Is there a bond in the 7hφ state of BeHe⁵⁺?

An electron in ℝ³ has H = −½Δ − 4/r_A − 2/r_B in atomic units, with A and B fixed R apart. In ξ = (r_A+r_B)/R and η = (r_B−r_A)/R, the level that becomes 7h in the united atom, 7hφ, has axial angular momentum m = 3, one node in ξ and 2 nodes in η. With its energy E(R), does W = E + 8/R have a well, or dip under its limit at infinite R?

Bounds are rounded outwards (lower ones down, upper ones up), with distances after "good to" rounded up. The percentage and the limit on t come from the printed numbers, and are rounded down.

5fφ, 6gφ and 7hφ never cross, so at large R they end at −8/25 (n = 5 on A), −2/9 (n = 6 on A) and −8/49 (n = 7 on A), 7hφ with parabolic numbers n₁ = 1, n₂ = 2. There W ≈ −8/49 + 6/R − 21/(4R²) + 1029/(8R³) (uncertified), which repels at long range through the charges 2 and 3 of the fragments.

With E = −2p²/R², 2r_Ar_B(H−E) is the sum of X = −∂(ξ²−1)∂ + 9/(ξ²−1) + p²(ξ²−1) − 6Rξ on ξ > 1 and Y = −∂(1−η²)∂ + 9/(1−η²) + p²(1−η²) − 2Rη on |η| < 1. X's second eigenvalue α and Y's third β grow with p and cancel at the level, so 7hφ lies above a trial energy exactly when α + β > 0 there. On Laguerre and Legendre series, X and Y are diagonal plus a sum of squares. Dropping the squares beyond a cut gives exact floors under α and β, and zeroing the coefficients beyond it gives ceilings. At R = 114, cuts at N Laguerre and L Legendre terms give:
N | L | W ≥ | W ≤ | above −8/49?
3 | 16 | −0.2247 | −0.0883 | undecided
3 | 18 | −0.1836 | −0.0985 | undecided
3 | 20 | −0.1325 | −0.1054 | yes
3 | 23 | −0.1179 | −0.1100 | yes
3 | 26 | −0.1117 | −0.1108 | yes
4 | 29 | −0.1110 | −0.1109 | yes

By the virial theorem the product RE falls as R grows, with slope −⟨−½Δ⟩. So a floor under E at R keeps W ≥ −8/49 inwards as far as (RE + 8)/(−8/49). From R = 150:
E(150) ≥ −0.177, so RW ≥ 150×(−0.177) + 8 = −18.55, good to 114.
E(114) ≥ −0.182, so RW ≥ 114×(−0.182) + 8 = −12.748, good to 79.
E(79) ≥ −0.19, so RW ≥ 79×(−0.19) + 8 = −7.01, good to 43.
E(43) ≥ −0.212, so RW ≥ 43×(−0.212) + 8 = −1.116, good to 7.
E(7) ≥ −0.357, so RW ≥ 7×(−0.357) + 8 = 5.501, which isn't negative.
These 5 steps (60 ms) prove W ≥ −8/49 for all R ≤ 150. They exclude neither a well above −8/49 nor one beyond 150. The 6/R alone would allow steps of 6/(8/49) ≈ 36.8; the first is 36, and the shortest but the last 35.

At R = 114, E ≤ −0.18113 lies at least 0.0178 under −8/49, which is at least 25.3% of the repulsion 8/114. Multiplying both charges by t and dividing R by t multiplies E by t² and the repulsion by t³, so 7hφ would dip under its limit for t < 0.253.